An entropy bound for a polygonal well

(a) A particle in the plane has H = −∇² + N² (ħ²/2m = 1), where N = max[|−3x − 2y|, |x − 3y|, |3x|]. Enclose its lowest energy E₀.
(b) As in (a), with N = max[|x − 3y|, |4x|, |3x + 2y|].
(c) As in (a), with N = max[|x − 3y|, |6x|, |3x + 2y|].

Bounds are rounded outwards (lower ones down, upper ones up). Percentage gaps come from the rounded numbers as printed.

(a) Cut the polygon N ≤ 1 into triangles from the origin, which come in opposite pairs. Half of the polygon's sides are
  −3x − 2y = 1 from (−1/3, 0) to (−1/11, −4/11): area 2/33, |∇N|² = 13
  x − 3y = 1 from (−1/11, −4/11) to (1/3, −2/9): area 7/99, |∇N|² = 10
  3x = 1 from (1/3, −2/9) to (1/3, 0): area 1/27, |∇N|² = 9
So its area is A = 2(2/33 + 7/99 + 1/27) = 100/297, and |∇N|² has the mean μ = 2(26/33 + 70/99 + 1/3)/(100/297) = 543/50.

The logarithmic Sobolev inequality and Gibbs's principle give βE₀ ≥ 2 + ln(πβ/Z) for every β > 0, where Z = ∫exp(−βN²) = A/β. The best β makes the right side 2. The logarithmic Sobolev bound is E₀ ≥ 2√(π/A) = 2√(297π/100) = 3√33·√π/5 > 6.10.

A maximum exceeds an average, so N² ≥ (1/2)(−3x − 2y)² + (1/2)(x − 3y)² = 5x² + 3xy + 13y²/2. With that oscillator's matrix M, E₀ ≥ √(tr M + 2√det M) = √(23/2 + 2√(121/4)) = 3√10/2 > 4.74, which is worse.

The state exp(−aN²/2) has the energy μa + 1/a. The best width of the trial state gives E₀ ≤ 2√μ = 2√(543/50) = √1086/5 < 6.60.

So 6.10 ≤ E₀ ≤ 6.60, a gap of 7.6% of the upper bound. A grid gives about 6.18 (uncertified).

(b) Half of the polygon's sides are
  x − 3y = 1 from (−1/11, −4/11) to (1/4, −1/4): area 5/88, |∇N|² = 10
  4x = 1 from (1/4, −1/4) to (1/4, 1/8): area 3/64, |∇N|² = 16
  3x + 2y = 1 from (1/4, 1/8) to (1/11, 4/11): area 7/176, |∇N|² = 13
So its area is A = 2(5/88 + 3/64 + 7/176) = 101/352, and |∇N|² has the mean μ = 2(25/44 + 3/4 + 91/176)/(101/352) = 1292/101.

The logarithmic Sobolev bound is E₀ ≥ 2√(π/A) = 2√(352π/101) = 8√2222·√π/101 > 6.61.

A maximum exceeds an average, so N² ≥ (1/3)(x − 3y)² + (2/3)(4x)² = 11x² − 2xy + 3y². With that oscillator's matrix M, E₀ ≥ √(tr M + 2√det M) = √(14 + 2√32) = √(14 + 8√2) > 5.03, which is worse.

The best width of the trial state gives E₀ ≤ 2√μ = 2√(1292/101) = 4√32623/101 < 7.16.

So 6.61 ≤ E₀ ≤ 7.16, a gap of 7.7% of the upper bound. A grid gives about 6.72 (uncertified).

(c) Half of the polygon's sides are
  x − 3y = 1 from (−1/11, −4/11) to (1/6, −5/18): area 17/396, |∇N|² = 10
  6x = 1 from (1/6, −5/18) to (1/6, 1/4): area 19/432, |∇N|² = 36
  3x + 2y = 1 from (1/6, 1/4) to (1/11, 4/11): area 5/264, |∇N|² = 13
So its area is A = 2(17/396 + 19/432 + 5/264) = 503/2376, and |∇N|² has the mean μ = 2(85/198 + 19/12 + 65/264)/(503/2376) = 10734/503.

The logarithmic Sobolev bound is E₀ ≥ 2√(π/A) = 2√(2376π/503) = 12√33198·√π/503 > 7.70.

A maximum exceeds an average, so N² ≥ (1/4)(x − 3y)² + (3/4)(6x)² = 109x²/4 − 3xy/2 + 9y²/4. With that oscillator's matrix M, E₀ ≥ √(tr M + 2√det M) = √(59/2 + 2√(243/4)) = √(59/2 + 9√3) > 6.71, which is worse.

The best width of the trial state gives E₀ ≤ 2√μ = 2√(10734/503) = 2√5399202/503 < 9.24.

So 7.70 ≤ E₀ ≤ 9.24, a gap of 17% of the upper bound. A grid gives about 8.31 (uncertified).